Weighted clusters for the spin-1/2 XXZ model in a field on the bilayer kagome lattice, J = (1, 0.8), Δ = 2, h = 3.5

Spins 1/2 sit on the infinite bilayer kagome lattice. Its 2D cell has six sites (A1 to A6), and A2(0,1) is A2 shifted by (0,1) cells. Each cell's 15 bonds form two symmetry classes:
class 1, J₁ = 1: A1–A2, A1–A2(0,1), A1–A3, A1–A3(−1,1), A2–A3, A2–A3(−1,0), A4–A5, A4–A5(−1,1), A4–A6, A4–A6(0,1), A5–A6, A5–A6(1,0) (in a layer, making separate nets)
class 2, J₂ = 0.8: A1–A4, A2–A6, A3–A5 (rungs, making dimers)
H = Σ J (SˣᵢSˣⱼ + SʸᵢSʸⱼ + Δ SᶻᵢSᶻⱼ) − h Σ Sᶻᵢ counts each bond once, with Δ = 2, h = 3.5 and ħ = 1. Bound the ground-state energy per site, e.

Bounds are rounded outwards (lower ones down, upper ones up), and a tiny safety margin can shift even round values. Gaps and percentages come from the printed numbers.

Let t₁, t₂ be the means of ⟨SˣSˣ + SʸSʸ⟩ over each class, z₁, z₂ those of ⟨SᶻSᶻ⟩ over each class and m that of ⟨Sᶻ⟩ over the sites. Then e = 2t₁ + 0.4 t₂ + 4z₁ + 0.8 z₂ − 3.5 m. Let each bond take the field (35/48)|J| from each end. One bond splits by its total Sᶻ, with levels −1, 0, −11/48, 59/48 in class 1; −0.8, 0, −11/60, 59/60 in class 2. Term by term, e ≥ −2 × 1 − (1/2) × 0.8 = −2.4000.

Any state bounds e from above. These repeat a unit along the given cell vectors, perhaps with commuting or disjoint gates on top, so that interval arithmetic can evaluate them on the infinite lattice.
optimized unit | repeated by | e ≤
six unentangled spins | (1,0) (0,1) | −0.9833
six spins with 15 commuting gates exp(−iθSᶻSᶻ), one a bond, in local axes | (1,0) (0,1) | −1.0859
two 12-site clusters | (2,0) (0,2) | −1.0618
two 12-site clusters joined by eight 3-site gates | (2,−4) (1,0) | −1.0961

For Anderson's cluster bound, spread one cell's total couplings, 12 for t₁, 2.4 for t₂, 24 for z₁, 4.8 for z₂ and −21 for m, over the matching terms in a cluster, to make an operator W. Averaged over its symmetry copies, ⟨W⟩ = 6e in the ground state, so e ≥ λ/6 for its lowest eigenvalue λ. The weights can be tuned, and other terms added with weights that cancel over equivalent places, since neither changes that average. These are six of 43 clusters tried with tuned weights, each the best trade-off of bound and simplicity in its size range, except V, picked as a weaker contrast:
I, A1 with four of its five neighbours: A1, A2, A3, A2(0,1), A4
II, A1 with its five neighbours and one further site: A1, A2, A3, A2(0,1), A3(−1,1), A4, A5(−1,1)
III, a class-1 triangle with six of its nine neighbours: A1, A2, A3, A4, A5, A1(1,−1), A3(−1,1), A2(1,0), A2(0,1)
IV, a class-1 triangle with its nine neighbours: A1, A2, A3, A4, A5, A6, A1(0,−1), A2(1,0), A2(0,1), A3(−1,0), A1(1,−1), A3(−1,1)
V, a class-1 hexagon with six of its twelve neighbours: A1, A3, A2(1,0), A1(1,0), A3(0,1), A2(0,1), A4, A5, A4(1,0), A5(0,1), A6(1,0), A6(0,1)
VI, a class-1 triangle with its nine neighbours and two further sites: A1, A2, A3, A6, A4, A5, A1(1,−1), A3(−1,1), A2(1,0), A2(0,1), A1(0,−1), A3(−1,0), A4(0,−1), A5(−1,0)

The table has certified lower bounds on e, with the number of free weights in brackets. The gap is from a row's best bound to the best trial state's energy, relative to that energy's magnitude, 1.0961.
cluster | sites | bonds by class | equal weights | tuned weights | added pair terms | added three-site terms | gap | seconds
I | 5 | 4+1 | −1.9097 | −1.3089 (10) | −1.2973 (14) | −1.2818 (29) | 17% | 0.2
II | 7 | 7+2 | −1.5473 | −1.2206 (20) | −1.2116 (34) | −1.1954 (121) | 9.1% | 1
III | 9 | 10+2 | −1.5641 | −1.1912 (14) | −1.1859 (24) | −1.1651 (93) | 6.3% | 4
IV | 12 | 15+3 | −1.3613 | −1.1681 (8) | −1.1640 (10) | −1.1511 (49) | 5.0% | 12
V | 12 | 12+6 | −1.4561 | none free | none free | none free | 33% | 0.6
VI | 14 | 18+5 | −1.3904 | −1.1629 (31) | −1.1570 (79) | not run | 5.6% | 54
On IV, tuned weights close 73% of the gap from −1.3613, added pair terms 1.5% and added three-site terms 4.9%. The 9 sites of III beat the 12 of V by 0.291.

Number the sites of IV from 1 to 12. Each row's terms share its weight evenly.
for | terms | equal weight | mean in a ground state of that W | tuned weight
t₁ | 1–2, 1–3, 2–3 | 2.4 | −0.109 | 5.2
t₁ | 1–9, 1–12, 2–7, 2–10, 3–8, 3–11 | 4.8 | −0.155 | 5.33
t₁ | 4–5, 4–6, 5–6 | 2.4 | −0.114 | 0.41
t₁ | 7–10, 8–11, 9–12 | 2.4 | 0.042 | 1.06
t₂ | 1–4, 2–6, 3–5 | 2.4 | −0.303 | 2.4
z₁ | 1–2, 1–3, 2–3 | 4.8 | −0.058 | 13.55
z₁ | 1–9, 1–12, 2–7, 2–10, 3–8, 3–11 | 9.6 | −0.071 | 8.82
z₁ | 4–5, 4–6, 5–6 | 4.8 | −0.041 | 1.45
z₁ | 7–10, 8–11, 9–12 | 4.8 | 0.208 | 0.18
z₂ | 1–4, 2–6, 3–5 | 4.8 | −0.179 | 4.8
m | 1, 2, 3 | −5.25 | −0.101 | −14.19
m | 4, 5, 6 | −5.25 | 0.184 | −3.38
m | 7, 8, 9, 10, 11, 12 | −10.5 | 0.458 | −3.43
Equal weights let m be −0.101 on site 1 but 0.458 on the equivalent site 7. Tuning gives these two terms the weights −4.7 and −0.57, and both means become 0.173 in a mixture of the tuned W's lowest states. For total Sᶻ = 1, 2, 3, 4, 5, W's lowest levels are −7.0068, −7.0088, −7.0088, −6.8576, −6.4066, and no other sector goes below the least of them. With these rounded weights, interval Cholesky factorization proves W ≥ −7.0089, so e ≥ −1.1682. The table's −1.1681 comes from a separate certificate, with the weights tuned to seven decimals.

That optimum still tells apart operators that the lattice makes equivalent. Added terms equalize the set below, the best of up to four tried, using one of the two further free weights.
added terms | mean beforehand | weight
SˣSˣ + SʸSʸ on 1–5, 1–6, 2–4, 2–5, 3–4, 3–6 | 0.035 | −1.49
SˣSˣ + SʸSʸ on 4–9, 4–12, 5–8, 5–11, 6–7, 6–10 | 0.064 | 1.49
The 13 earlier weights are now 3.93, 6.52, 0.4, 1.15, 2.4, 16.85, 7.02, 0.05, 0.08, 4.8, −15.41, −2.48, −3.11. With this rounding, W ≥ −6.9859, so e ≥ −1.1644, a gain of 0.0038. The table's −1.1640 comes from a separate certificate, with all ten free weights tuned to seven decimals.

The best lower bound is the table's entry for IV with added three-site terms, whose certificate isn't printed. So −1.1511 ≤ e ≤ −1.0961, which is 0.1128 to 0.1678 below the unentangled state's −0.9833.
uncertified mean | optimum of cluster IV | best trial state | difference × coefficient in e
t₁ | −0.1118 | −0.0840 | 0.0556
t₂ | −0.1044 | −0.0657 | 0.0155
z₁ | −0.0558 | −0.0659 | −0.0404
z₂ | −0.0648 | −0.0687 | −0.0031
m | 0.1745 | 0.1667 | 0.0273
The last column adds up to 0.0549, which differs from cluster IV's gap of 0.0550 owing to rounding.

Retuning cluster IV, without added terms, at other values of h gives these bounds, beside some of its uncertified means:
h | e ≥ | m
0.5 | −0.8124 | 0.02
1.5 | −0.8682 | 0.10
2.5 | −1.0051 | 0.16
4.5 | −1.3656 | 0.23
5.5 | −1.6435 | 0.36
7.5 | −2.5501 | 0.50
Used as a trial state at another h, the original ground state has energy e + (−m)(h − 3.5), which can't be below that row's bound. Since e ≤ −1.0961, h = 4.5 gives m ≤ (−1.3656 + 1.0961)/(−1) ≤ 0.270 and h = 1.5 gives m ≥ (−0.8682 + 1.0961)/2 ≥ 0.113.